Relaxation rate of a birth–death process with stimulated and spontaneous emission

A count n = 0, 1, 2, … rises by one at rate b(n) = 0.25(n + 1) (stimulated and spontaneous emission) and falls by one at rate d(n) = 0.02n(n − 1)(n − 2) + 0.5 min(n, 1) (three-body loss + service). Bound the generator's gap Δ, with no cut-off on n.

Bounds are rounded outwards (lower ones down, upper ones up), and the constant B in Hardy's inequality is rounded up. Percentages come from the printed bounds.

For any observable f, the differences f(n+1) − f(n) decay under a tridiagonal matrix whose row n is −d(n), a(n) = b(n) + d(n+1), −b(n+1). Constants drop out, so its lowest level is Δ. A positive trial vector with successive ratios v(n) gives Chen's Barta-type bound Δ ≥ inf κ(n), κ = a(n) − d(n)/v(n−1) − b(n+1)v(n).
With v = 1, κ = 0.06n² − 0.06n − 0.25 for n ≥ 1, and runs 0.25, −0.25, −0.13, 0.11, 0.47, 0.95, …. Its least value is at n = 1, and gives no bound.

From π(n+1)/π(n) = b(n)/d(n+1), the equilibrium π runs 0.248, 0.124, 0.124, 0.150, 0.153, 0.113, 0.058, 0.022, 0.0060, …, with median 3 and peaks at 0 and 4. Hardy's inequality gives Δ ≥ 1/(4B), where B is the largest product of a tail's probability and the resistance Σ1/(πb) between it and the median. From the unrounded π, the largest on each side are 0.248 × 43.0 for n ≤ 0 and 0.200 × 11.9 for n ≥ 5. So Δ ≥ 1/(4 × 10.7) ≥ 0.0233.

To force κ ≥ x, take p(n) = b(n+1)v(n) from the pivots p(n) = a(n) − x − b(n)d(n)/p(n−1):
n | b | d | a | p at x = 0.115, rounded down | at 0.117, up
0 | 0.25 | 0 | 0.75 | 0.635 | 0.633
1 | 0.5 | 0.5 | 1 | 0.491 | 0.489
2 | 0.75 | 0.5 | 1.37 | 0.491 | 0.487
3 | 1 | 0.62 | 1.98 | 0.602 | 0.59
4 | 1.25 | 0.98 | 2.95 | 0.8 | 0.757
5 | 1.5 | 1.7 | 4.4 | 1.09 | 0.915
6 | 1.75 | 2.9 | 6.45 | 1.67 | 0.787
7 | 2 | 4.7 | 9.22 | 3.47 | −2.84
8 | 2.25 | 7.22 | 12.83 | – | –
As p(7) ≥ b(8), continue with v = 1. Then κ(8 + j) − 0.115 ≥ 0.06j² + 0.9j + 2.995 ≥ 0, so Δ ≥ 0.115. The pivot −2.84 shows that a finite block has a level at or below 0.117, so Δ ≤ 0.117.

The same two tests, with x optimized:
pivots kept | tail v | Δ ≥ | Δ ≤ | width over the best upper bound | seconds
2 | 1 | none | 0.360 | – | 0.04
3 | 1 | none | 0.212 | – | 0.03
5 | 1 | 0.0769 | 0.130 | 46% | 0.03
6 | 1 | 0.1084 | 0.1203 | 10% | 0.04
8 | 1 | 0.11572 | 0.11615 | 0.37% | 0.04
9 | 1 | 0.115879 | 0.115943 | 0.055% | 0.04
11 | 1 | 0.115902 | 0.115904 | 0.0017% | 0.03

So 0.115902 ≤ Δ ≤ 0.115904, a width of 0.0017% of the upper bound. Hardy reaches 20% of that bound. The test function n has ⟨b⟩/Var n ≈ 0.891/4.35, about 1.77 times that bound (uncertified).